An electron in a layer with image forces and an electric field: local-energy bounds

In effective atomic units, H = −½ d²/dz² − 0.25/z + 0.25z acts in the 1D continuum region 0 < z < 4, with ψ = 0 on both walls. The 1/z term is the attraction to an image charge. The electric force is 0.25, towards the left wall. Bound E, the lowest level, from both sides.

Bounds, including intermediate ones, are rounded outwards (lower ones down, upper ones up). Gaps and shortfalls come from the printed numbers.

The term 0.25z is at least 0. Removing the wall at z = 4 lowers every level, to the Coulomb level n = 1, so E ≥ −0.25²/(2·1²) = −0.03125. A share 0.32 of the kinetic energy holds −0.25/z above its level n = 1, −0.03125/0.32. The other 0.68 sees the empty cavity, whose lowest level exceeds 0.3084, so E ≥ 0.68·0.3084 − 0.03125/0.32 ≥ 0.1120. The tangent 0.25/z ≤ (3/32)/z² + 1/6 turns the empty cavity's Bessel order 1/2 into 1/4. That function's first positive zero exceeds 2.78, so E ≥ 2.78²/32 − 1/6 ≥ 0.07484.

Put z = 4x and write ψ = f(x). On 0 < x < 1,
  Hf = [−x f″ − (2 − 32x²)f]/(32x).
The boundary conditions are f(0) = 0 and f(1) = 0. If f > 0 inside, E lies between the extremes of the local energy e = Hf/f (Barta). For e to stay finite, f needs f″(0) = −2f′(0) and f″(1) = 0.

For f = a₀ + a₁x + a₂x² + a₃x³ + a₄x⁴ that means a₀ = 0, a₁ + a₂ = 0, a₀ + a₁ + a₂ + a₃ + a₄ = 0 and a₂ + 3a₃ + 6a₄ = 0, so f = 3x − 3x² − x³ + x⁴ = x(1 − x)(3 − x²). Then e = (6 + 49x − 16x³)/(48 − 16x²), which is least at x = 0 and greatest at x = 1, so 0.125 ≤ E ≤ 39/32.

Degree 5 allows:
  f = x(1 − x)(3 − 5x² + 3x³) = 3x − 3x² − 5x³ + 8x⁴ − 3x⁵,
  f′ = 3 − 6x − 15x² + 32x³ − 15x⁴,
  f″ = −6 − 30x + 96x² − 60x³,
  32x·Hf = 36x² + 10x³ − 52x⁴ − 154x⁵ + 256x⁶ − 96x⁷,
  e = (18 + 23x − 3x² − 80x³ + 48x⁴)/(48 − 80x² + 48x³).
Expand both polynomials in x^j(1 − x)^(4 − j):
j | numerator | denominator | ratio
0 | 18 | 48 | 0.375
1 | 95 | 192 | 0.495
2 | 174 | 208 | 0.837
3 | 55 | 80 | 0.688
4 | 6 | 16 | 0.375
The denominators are positive, so f has no other zero and e is a weighted mean of the ratios. Rows 0 and 2 prove 0.375 ≤ E ≤ 0.837. Subdivision sharpens that to 0.374 ≤ E ≤ 0.668, with e least at x = 0.

Degree 9 does better:
  f = x(1 − x)(22 − 61x² + 44x³ + 51x⁴ − 90x⁵ + 50x⁶ − 10x⁷) = 22x − 22x² − 61x³ + 105x⁴ + 7x⁵ − 141x⁶ + 140x⁷ − 60x⁸ + 10x⁹,
  f′ = 22 − 44x − 183x² + 420x³ + 35x⁴ − 846x⁵ + 980x⁶ − 480x⁷ + 90x⁸,
  f″ = −44 − 366x + 1260x² + 140x³ − 4230x⁴ + 5880x⁵ − 3360x⁶ + 720x⁷,
  32x·Hf = 410x² − 434x³ − 1054x⁴ + 2264x⁵ − 2238x⁶ + 3304x⁷ − 5112x⁸ + 4460x⁹ − 1920x¹⁰ + 320x¹¹,
  e = (205 − 12x − 539x² + 593x³ − 526x⁴ + 1126x⁵ − 1430x⁶ + 800x⁷ − 160x⁸)/(352 − 976x² + 704x³ + 816x⁴ − 1440x⁵ + 800x⁶ − 160x⁷).
Expand both polynomials in x^j(1 − x)^(8 − j):
j | numerator | denominator | ratio
0 | 205 | 352 | 0.5824
1 | 1628 | 2816 | 0.5781
2 | 5117 | 8880 | 0.5762
3 | 8587 | 14560 | 0.5898
4 | 8284 | 14336 | 0.5778
5 | 5232 | 9056 | 0.5777
6 | 2125 | 3632 | 0.5851
7 | 501 | 864 | 0.5799
8 | 57 | 96 | 0.5938
Rows 2 and 8 prove 0.5762 ≤ E ≤ 0.5938.

The next level is Δ ≈ 0.969 higher. Polynomials fitted to flatten e about a numerical solution's energy, checked exactly, give:
degree | lower | upper | gap/Δ | seconds
6 | 0.555 | 0.606 | 0.053 | 0.009
8 | 0.5763 | 0.5849 | 0.0089 | 0.01
10 | 0.58068 | 0.58104 | 3.7e-4 | 0.01
12 | 0.5808573 | 0.5808609 | 3.7e-6 | 0.02
15 | 0.580859091 | 0.580859103 | 1.2e-8 | 0.03

At E ≈ 0.5809 the eigenfunction's series begins x − x² − 2.76x³ + 4.68x⁴ + 0.502x⁵, and f/22 begins x − x² − 2.77x³ + 4.77x⁴ + 0.318x⁵. The printed f of degree 9 has ⟨z⟩ ≈ 1.598, against 1.597 for the eigenfunction (both uncertified). Its bounds are 0.018 Δ apart, while its mean energy is only 4.8e-7 Δ above E (from unrounded values). The comparison bounds fall short of the best upper bound by 0.63 Δ (free atom), 0.48 Δ (shared kinetic energy) and 0.52 Δ (inverse-square tangent).

The lowest level of H + gz is concave in g, with slope ⟨z⟩. Local-energy bounds put it above 0.596779 at g = 0.01, above 0.564841 at g = −0.01 and below 0.580860 at g = 0. The two chords give 1.591 ≤ ⟨z⟩ ≤ 1.602.